25 spin-polarized electrons in a three-dimensional parabolic dot

N = 25 spin-polarized electrons have H = Σ½(pᵢ² + rᵢ²) + ΣV(rᵢⱼ) on ℝ³, in oscillator units, with V = 0.5/r for each of 300 pair distances r. This is Hooke's atom with ω = 4 in atomic units. E is the ground-state energy.

Bounds are rounded outwards (lower ones down, upper ones up), and the constants in the tangent and Onsager bounds in the safe direction; a tiny safety margin can shift even round values. Gaps come from the printed numbers.

Filling shells gives 1 × 1.5 + 3 × 2.5 + 6 × 3.5 + 10 × 4.5 + 5 × 5.5 = 102.5 for V = 0, of which 101 is internal. Keeping fractions x of the internal kinetic energy and y of the trap leaves 101√(xy).

Tangent: convexity in r² gives 1/r ≥ 3/(2 × 3.25) − r²/(2 × 3.25³). Over 300 pairs that uses 25 × 0.5/3.25³ ≤ 0.36414 of the trap, so E ≥ 1.5 + 101√0.63586 + 225/3.25, at least 151.26.

Pairs: give them 0.02 of the kinetic energy and 0.37 of the trap, as 0.04p²/25 + 0.37r²/50 + 0.5/r each. Its levels are certified to be at least 0.2383 in odd states. So E ≥ 1.5 + 101√(0.98 × 0.63) + 300 × 0.2383 ≥ 152.35. Giving them everything, as Hall and Post do, yields 129.05.

Onsager: centre a countercharge 25 on the centre of mass, ρ = 0, filling a ball of radius 3.15. Its potential is at least 37.5(1 − ρ²/29.7675)/3.15, and its self-energy is 375/3.15. Spreading each electron in a ball of radius 3.15/∛25 costs at most 0.9∛25/3.15. As field energy is positive, ΣV + 0.39993 × ½Σρᵢ² ≥ 0.5 × (178.571 − 20.886) up to rounding, so E ≥ 1.5 + 101√0.60007 + 78.842, at least 158.58.

From above, average the C(15, 5) determinants of least quanta at internal frequency Ω. By relative quanta q, with 1/r in units of √(Ω/2π):
q | pairs | ⟨1/r⟩ | product
1 | 465/4 | 4/3 | 155.000
3 | 1915/16 | 1 | 119.688
5 | 445/8 | 5/6 | 46.354
7 | 135/16 | 35/48 | 6.152
The sum is 327.194, so the energy is 1.5 + 50.5(Ω + 1/Ω) + 65.266√Ω, and Ω = 0.76 gives E ≤ 163.23.

Relative to the shift 163.23 − 102.5, the gaps are 20% for the tangent, 18% for pairs and 7.7% for Onsager, so 158.58 ≤ E ≤ 163.23.

For other N:
N | free | tangent point | tangent bound | radius | Onsager | Ω | upper
12 | 39 | 2.8 | 51.14 | 2.75 | 52.19 | 0.83 | 53.92
24 | 97 | 3.2 | 142.21 | 3.1 | 148.86 | 0.76 | 153.26
26 | 108 | 3.3 | 160.44 | 3.15 | 168.46 | 0.75 | 173.36
50 | 255 | 3.75 | 430.34 | 3.65 | 463.71 | 0.68 | 475.02